Nucleation of superconductivity in a film in a reversing magnetic field

The linearized Ginzburg–Landau operator H = −∂²/∂x² + (−i∂/∂y − A(x))² acts in the continuum strip, with ψ = 0 at x = 0 and ∂ψ/∂x = 0 at x = 2.5. The field B = A′ is 2 for 0 < x < 1 and −2 for 1 < x < 2.5, and A(0) = 0. Enclose E, the bottom of the spectrum.

Bounds are rounded outwards (lower ones down, upper ones up), and the least values of G and the parabolas' minima are rounded down. Gaps come from the printed numbers.

Here A = 2x and −2x + 4 in turn. For ψ = e^(iky)f(x), the potential for f is (A − k)², with lowest level E(k).

From above, take f = 6x − x² on 0 < x < 2.5.
x | ∫f² | ∫f′² | ∫Af² | ∫A²f²
0 to 1 | 46/5 | 76/3 | 203/15 | 748/35
1 to 2.5 | 12903/160 | 21/2 | 6513/320 | 66417/1120
The best k is ⟨A⟩ ≈ 0.3772, with energy 0.3988 + 0.8979 − 0.1423, so E ≤ 1.155.

At k = 0.2, for any continuous F, expanding ∫(f′ + Ff)² ≥ 0 bounds E(k) by the least of G = F′ − F² + (A − 0.2)².
x | F | G | least
0 to 0.25 | −2 + 4.56x | 0.6 + 17.44x − 16.7936x² | 0.600
0.25 to 0.5 | −1.17 + 1.24x | −0.0889 + 2.1016x + 2.4624x² | 0.590
0.5 to 0.75 | −0.69 + 0.28x | −0.1561 − 0.4136x + 3.9216x² | 0.617
0.75 to 1 | 0.15 − 0.84x | −0.8225 − 0.548x + 3.2944x² | 0.619
1 to 1.25 | −0.25 − 0.44x | 13.9375 − 15.42x + 3.8064x² | 0.610
1.25 to 1.5 | −1.35 + 0.44x | 13.0575 − 14.012x + 3.8064x² | 0.603
1.5 to 1.75 | −1.83 + 0.76x | 11.8511 − 12.4184x + 3.4224x² | 0.600
1.75 to 2 | −1.9 + 0.8x | 11.63 − 12.16x + 3.36x² | 0.628
2 to 2.25 | −1.58 + 0.64x | 12.5836 − 13.1776x + 3.5904x² | 0.590
2.25 to 2.5 | −0.41 + 0.12x | 14.3919 − 15.1016x + 3.9856x² | 0.590
The boundary term has the right sign, as F(2.5) = −0.11 ≤ 0, so E(0.2) ≥ 0.590, against an uncertified estimate of 1.093.

A ranges from −1 to 2, and beyond those k the potential only rises. In between, E(k) − k² is a minimum of functions linear in k, so it's concave and lies above its chords. Fine step potentials bound E(k) at each node:
k | E(k) ≥ | parabola below E back to the last node (rounded) | its minimum
−1 | 1.984 | – | –
0 | 1.114 | k² + 0.1300k + 1.1140 | 1.109 at −0.07
0.2 | 1.092 | k² − 0.3100k + 1.1140 | 1.089 at 0.16
0.26 | 1.093 | k² − 0.4433k + 1.1407 | 1.091 at 0.222
0.4 | 1.107 | k² − 0.5600k + 1.1710 | 1.092 at 0.28
0.8 | 1.219 | k² − 0.9200k + 1.3150 | 1.103 at 0.46
2 | 2.294 | k² − 1.9042k + 2.1023 | 1.195 at 0.95
The weakest stretch, 0 to 0.2, gives E ≥ 1.089.

Finite elements at k = 0.214 give E ≤ 1.09286. Adding nodes where the bound is weakest, with each E(k) bounded to five places:
nodes | weakest k | lower | gap/max abs(B) | seconds
2 | 0.45 | −0.2 | 0.65 | 0.04
4 | 0.01 | 0.95 | 0.071 | 0.07
7 | 0.15 | 1.0907 | 0.0011 | 0.1
9 | 0.23 | 1.09262 | 1.2e-4 | 0.1
With 9 nodes, the parabolas stay above the unrounded upper bound outside [0.15, 0.26], so any minimizing k lies there.

At k = 0.214, ⟨x⟩ ≈ 1.87, ⟨(A − k)²⟩ ≈ 0.635 and E″ ≈ 0.89, and the regions hold 0.0510 and 0.9490 of the state (uncertified).